A wire network of four cells at flux 1/5 per square

1 2
3 4

Equal digits mark the unit squares of one cell, and thin wires follow the cells' outlines. With f = 1/5 flux quanta per square, bound the lowest eigenvalue λ of (−i d/ds − a)², where a is the vector potential along a wire and junctions are Kirchhoff. In a superconductor, λ sets the Little–Parks shift of Tc.

Bounds are rounded outwards (lower ones down, upper ones up). Percentages come from the printed bounds.

From the picture's lower left corner, the junctions are at A(1, 2), B(0, 1), C(1, 1), D(2, 1), E(1, 0). A ring of length P whose flux is δ from an integer costs at least (2πδ/P)². Share out each wire's kinetic energy among rings:

cells enclosed | wires | P | flux | level | share | share×level ≥
1, 2 | AB AD BC CD | 6 | 2/5 | 4π²/225 | 1/2 | 0.087
1, 3 | AB AC BE CE | 6 | 2/5 | 4π²/225 | 1/2 | 0.087
2, 4 | AC AD CE DE | 6 | 2/5 | 4π²/225 | 1/2 | 0.087
3, 4 | BC BE CD DE | 6 | 2/5 | 4π²/225 | 1/2 | 0.087

No wire's shares may exceed 1 in all, and each wire collects share×level from every ring through it. The phase θ is for later.

wire | cells beside it | ℓ | θ = 2πf∫x dy | share used | cost per probability
AB | 1 | 2 | 0 | 1 | 0.087 + 0.087 = 0.174
AC | 1, 2 | 1 | −2π/5 | 1 | 0.087 + 0.087 = 0.174
AD | 2 | 2 | −4π/5 | 1 | 0.087 + 0.087 = 0.174
BC | 1, 3 | 1 | 0 | 1 | 0.087 + 0.087 = 0.174
BE | 3 | 2 | 0 | 1 | 0.087 + 0.087 = 0.174
CD | 2, 4 | 1 | 0 | 1 | 0.087 + 0.087 = 0.174
CE | 3, 4 | 1 | −2π/5 | 1 | 0.087 + 0.087 = 0.174
DE | 4 | 2 | −4π/5 | 1 | 0.087 + 0.087 = 0.174

The cheapest wire bounds the whole, so λ ≥ 0.174, set by every wire. From above, London's trial state has constant modulus. If its phase winds (0, 0, 0, 0) times around the cells, its loop currents 2πj obey Kirchhoff's equations, with lengths as resistances and winding − flux as the source:

4j₁ − j₂ − j₃ = −1/5
−j₁ + 4j₂ − j₄ = −1/5
−j₁ + 4j₃ − j₄ = −1/5
−j₂ − j₃ + 4j₄ = −1/5

Thus j = (−1, −1, −1, −1)/10, and Σj×(right side) = 2/25. Times 4π², over the total length 12, this gives λ ≤ 0.2632. The windings (0, 0, 0, 1) give the next-lowest value, 0.5648.

Solving on each wire gives an exact count. The levels below k² number Σ⌊kℓ/π⌋ plus the negative pivots of the Hermitian matrix with diagonal Σ cot kℓ and off-diagonals −Σexp(iθ)/sin kℓ.

Here every kℓ is below π, so only the pivots count.

k | pivots, A to E | count
0.5005 | 3.11, 2.66, 3.66, 1.06, 0.0017 | 0
0.5006 | 3.11, 2.66, 3.66, 1.06, −0.00075 | 1

The count gives 0.25050 ≤ λ ≤ 0.25061. The rings reach 69% of that upper bound, and London's exceeds it by 5.0%.

The three methods at this and other fields:

flux f | rings' bound, best shares | λ | London's bound | windings
1/12 | 0.0304 | 0.0453 to 0.0454 | 0.0457 | (0, 0, 0, 0)
1/6 | 0.121 | 0.176 to 0.177 | 0.183 | (0, 0, 0, 0)
1/5 | 0.175 | 0.25050 to 0.25061 | 0.264 | (0, 0, 0, 0)
1/4 | 0.274 | 0.378 to 0.379 | 0.412 | (0, 0, 0, 0)
1/3 | 0.171 | 0.438 to 0.439 | 0.595 | (0, 0, 0, 1)
5/12 | 0.248 | 0.438 to 0.439 | 0.595 | (0, 1, 1, 0)
1/2 | 0.308 | 0.378 to 0.379 | 0.549 | (0, 1, 1, 0)